Counting the bound states of a sech-type well in two-dimensional hyperbolic space

A particle in two-dimensional hyperbolic space of curvature −1 has H = −∇² + V with V = sech²r − 8 sech⁶r (ħ²/2m = 1), where r is the distance from a fixed point. How many levels E₀ < E₁ < … lie below the continuum among radial states? Also enclose the highest of them.

Bounds are rounded outwards (lower ones down, upper ones up). Gaps and percentages come from the rounded numbers as printed.

All levels below are those among radial states. Here ∇²ψ = ψ″ + ψ′ coth r, with weight sinh r. Put y = sech²r ∈ (0, 1], so that y′ = −2y tanh r, tanh²r = 1 − y and V = y − 8y³. The continuum starts at 1/4, which is also the min–max value of any level that doesn't exist.

The Pöschl–Teller potential V₀ = −35y/4 has levels eₙ = 1/4 − (2 − 2n)² for n < 1, and a continuum from 1/4. Since
  V − V₀ = 39y/4 − 8y³ = y(1 − y)(8 + 8y) + 7y/4 ≥ 0
min–max gives E₁ ≥ 1/4. So there is at most one level among radial states.

Take ψ = (1 + 3y)φ with φ = sech r, so that ψ′/φ = (−1 − 9y) tanh r. Averaging over the normalized φ², ⟨yⁿ⁺¹⟩/⟨yⁿ⟩ = (2n + 1)/(2n + 3), so ⟨y⟩ = 1/3, ⟨y²⟩ = 1/5, ⟨y³⟩ = 1/7, ⟨y⁴⟩ = 1/9 and ⟨y⁵⟩ = 1/11. Then
  norm = ⟨1 + 6y + 9y²⟩ = 1 + 2 + 9/5 = 24/5
  kinetic = ⟨1 + 17y + 63y² − 81y³⟩ = 1 + 17/3 + 63/5 − 81/7 = 808/105
  potential = ⟨y + 6y² + y³ − 48y⁴ − 72y⁵⟩ = 1/3 + 6/5 + 1/7 − 16/3 − 72/11 = −3928/385
and E₀ ≤ (808/105 − 3928/385)/(24/5) = −362/693 < −0.522. That is below 1/4, so the count among radial states is exactly one.

For real W(r), integrating ‖ψ′ + Wψ‖² by parts gives H = A†A + U, with A = d/dr + W and U = V + div W − W², where div W = W′ + W coth r. As A†A ≥ 0, E₀ ≥ inf U, and a number lies under U if the difference can be written with no negative term. With W = (a + by) tanh r, U = a − a² + (a² − 2ab + a − b + 1)y + (2ab − b² + 3b)y² + (b² − 8)y³, and inf U is largest near a = 1.04 and b = 2.14. For W = (17/16 + 17y/8) tanh r,
  div W = 17/16 − 17y/16 + 51y²/8 and W² = 289/256 + 867y/256 − 289y³/64
  U = −17/256 − 883y/256 + 51y²/8 − 223y³/64
  U + 2/3 = 461/768 − 883y/256 + 51y²/8 − 223y³/64 = (y − 2/5)²(287/80 − 223y/64) + (2521/96000 − 139y/6400) ≥ 0
so E₀ ≥ −2/3 > −0.667.

So −0.667 ≤ E₀ ≤ −0.522, a gap of 18% of its binding energy (0.790). Numerically (uncertified) E₀ ≈ −0.5404. On the same scale the lower bound misses it by 16%, and the upper by 2.3%.